Handy–Bessis bounds for the potential 40x⁶ − 2x⁴ on −1 < x < 1

A particle is held in −1 < x < 1 by hard walls, where ψ = 0. It has H = ½p² + V, with V = 40x⁶ − 2x⁴ and ħ = m = 1. V has local minima of −7.41×10⁻⁴ at x ≈ ±0.183; a local maximum of 0 at x = 0. Bound the lowest level, E₀.

Bounds, including derived ones, are rounded outwards (lower ones down, upper ones up). Widths and widening factors come from the printed numbers.

The lowest state has no node, so μₜ = ∫xᵗψ dx are the moments of a positive measure. For a test function h, (H − E)h = R with
  R = −0.5h″ + (40x⁶ − 2x⁴ − E)h.
At E = E₀, ∫Rψ dx = −σh(−1) − σh(1), where σ = 0.5|ψ′| at x = 1. Taking h = xᵗ for even t gives
  40μₜ₊₆ − 2μₜ₊₄ − Eμₜ − 0.5t(t − 1)μₜ₋₂ + 2σ = 0
With μ₀ = 1, in terms of E, μ₂, μ₄ and μ₆,
  σ = 0.5E + μ₄ − 20μ₆
  μ₈ = 0.025 − 0.025E + 0.025Eμ₂ − 0.05μ₄ + 1.05μ₆
  μ₁₀ = (1 − 21E + 120μ₂ + Eμ₂ − 42μ₄ + 20Eμ₄ + 842μ₆)/800
  μ₁₂ = (1 − 421E + 120μ₂ + Eμ₂ + 5158μ₄ + 20Eμ₄ + 16842μ₆ + 400Eμ₆)/16000
  μ₁₄ = (1 − 8221E − 200E² + 120μ₂ + Eμ₂ + 200E²μ₂ − 10842μ₄ − 380Eμ₄ + 560842μ₆ + 8800Eμ₆)/320000

Their Hankel matrix must be positive, also when weighted by 1 − x². For instance,
  μ₄μ₈ − μ₆² = 0.025μ₄ − 0.025Eμ₄ + 0.025Eμ₂μ₄ − 0.05μ₄² + 1.05μ₄μ₆ − μ₆² ≥ 0
  μ₆μ₁₀ − μ₈² = (−1 + 2E − E² − 2Eμ₂ + 2E²μ₂ + 4μ₄ − 4Eμ₄ − 82μ₆ + 42Eμ₆ − E²μ₂² + 4Eμ₂μ₄ + 240μ₂μ₆ − 82Eμ₂μ₆ − 4μ₄² + 84μ₄μ₆ + 40Eμ₄μ₆ − 80μ₆²)/1600 ≥ 0
Where that fails, some h has R > 0 and is not negative at a wall, which the integral above forbids at E₀. At E = 0.7,
  h = −x² + 1.2
  h″ = −2
  R = −40x⁸ + 50x⁶ − 2.4x⁴ + 0.7x² + 0.16
R is positive for −1 < x < 1, with minimum 0.16 at x = 0. As h > 0 too, the local energy E + R/h exceeds E, and E₀ > 0.7 (Barta).
At E = 1.62,
  h = −x⁸ + 2x⁶ + 0.2x⁴ − 3.1x² + 1.91
  h″ = −56x⁶ + 60x⁴ + 2.4x² − 6.2
  R = −40x¹⁴ + 82x¹² + 4x¹⁰ − 122.78x⁸ + 107.36x⁶ − 34.144x⁴ + 3.822x² + 0.0058
R is positive for −1 < x < 1, with minimum 0.0058 at x = 0. Also h > 0, so E₀ > 1.62.
At E = 1.9,
  h = −x⁴ + 2.15x² − 1.14
  h″ = −12x² + 4.3
  R = −40x¹⁰ + 88x⁸ − 49.9x⁶ + 4.18x⁴ + 1.915x² + 0.016
R is positive for −1 < x < 1, with minimum 0.016 at x = 0. Here h(1) = 0.01, and h changes sign at x ≈ ±0.975. Kept only where h < 0, so that hR < 0, the test function is a trial state of energy below E, so E₀ < 1.9.
At E = 1.75,
  h = x⁸ − 2x⁶ − x⁴ + 4.75x² − 2.744
  h″ = 56x⁶ − 60x⁴ − 12x² + 9.5
  R = 40x¹⁴ − 82x¹² − 36x¹⁰ + 190.25x⁸ − 143.76x⁶ + 37.238x⁴ − 2.3125x² + 0.052
R is positive for −1 < x < 1, with minimum 0.010 at x ≈ ±0.199. Here h(1) = 0.006, and h changes sign just inside the walls, so E₀ < 1.75.
The table has the best bounds found as more moments are used, each with an exactly checked h. Diagonalization guides the search for E. The interval's width is relative to the first excitation energy, E₁ − E₀ ≈ 4.81.

moments up to | largest parity block | E₀ | width | seconds
x⁶ | 2 | ≥ −0.1 | — | 0.03
x⁸ | 3 | ≥ 0.9 | — | 0.05
x¹⁰ | 3 | [1.37, 1.88] | 0.11 | 0.05
x¹² | 4 | [1.46, 1.83] | 0.077 | 0.05
x¹⁴ | 4 | [1.644, 1.734] | 0.019 | 0.06
x¹⁶ | 5 | [1.671, 1.721] | 0.010 | 0.06
x²⁰ | 6 | [1.6900, 1.6923] | 4.8×10⁻⁴ | 0.07
x²⁴ | 7 | [1.691303, 1.691348] | 9.4×10⁻⁶ | 0.09
x²⁸ | 8 | [1.6913243, 1.6913263] | 4.2×10⁻⁷ | 0.1
x³² | 9 | [1.69132538, 1.69132541] | 6.2×10⁻⁹ | 0.1

With moments up to x¹⁰: without the matrix weighted by 1 − x², only E₀ ≥ 1.35 is found. Leaving out the sign of σ widens the interval to [1.19, 1.88], by a factor of 1.4.

Let E* be the lowest level for odd states. With test functions x h,
  R = −0.5h″ − x⁻¹h′ + (40x⁶ − 2x⁴ − E)h
  40μₜ₊₆ − 2μₜ₊₄ − Eμₜ − 0.5t(t + 1)μₜ₋₂ + 2σ = 0
  σ = 0.5E + μ₄ − 20μ₆
  μ₈ = 0.075 − 0.025E + 0.025Eμ₂ − 0.05μ₄ + 1.05μ₆
  μ₁₀ = (3 − 21E + 200μ₂ + Eμ₂ − 42μ₄ + 20Eμ₄ + 842μ₆)/800
At E = 6.43,
  h = −x⁸ + 0.6x⁶ + 4.4x⁴ − 7.46x² + 3.462
  h′ = −8x⁷ + 3.6x⁵ + 17.6x³ − 14.92x
  h″ = −56x⁶ + 18x⁴ + 52.8x² − 14.92
  R = −40x¹⁴ + 26x¹² + 174.8x¹⁰ − 300.77x⁸ + 185.542x⁶ − 47.816x⁴ + 3.9678x² + 0.11934
R is positive for −1 < x < 1, with minimum 0.014 at x ≈ ±0.535. Also h > 0, so E* > 6.43.
At E = 6.6,
  h = x⁸ − 0.3x⁶ − 5.8x⁴ + 9.4x² − 4.296
  h′ = 8x⁷ − 1.8x⁵ − 23.2x³ + 18.8x
  h″ = 56x⁶ − 9x⁴ − 69.6x² + 18.8
  R = 40x¹⁴ − 14x¹² − 231.4x¹⁰ + 381x⁸ − 224.66x⁶ + 53.172x⁴ − 4.04x² + 0.1536
R is positive for −1 < x < 1, with minimum 0.012 at x ≈ ±0.688. Here h(1) = 0.004, and h changes sign just inside the walls, so E* < 6.6.
Moments up to x³² put E* in [6.49778517, 6.49778529], and E* − E₀ in [4.80645976, 4.80645991].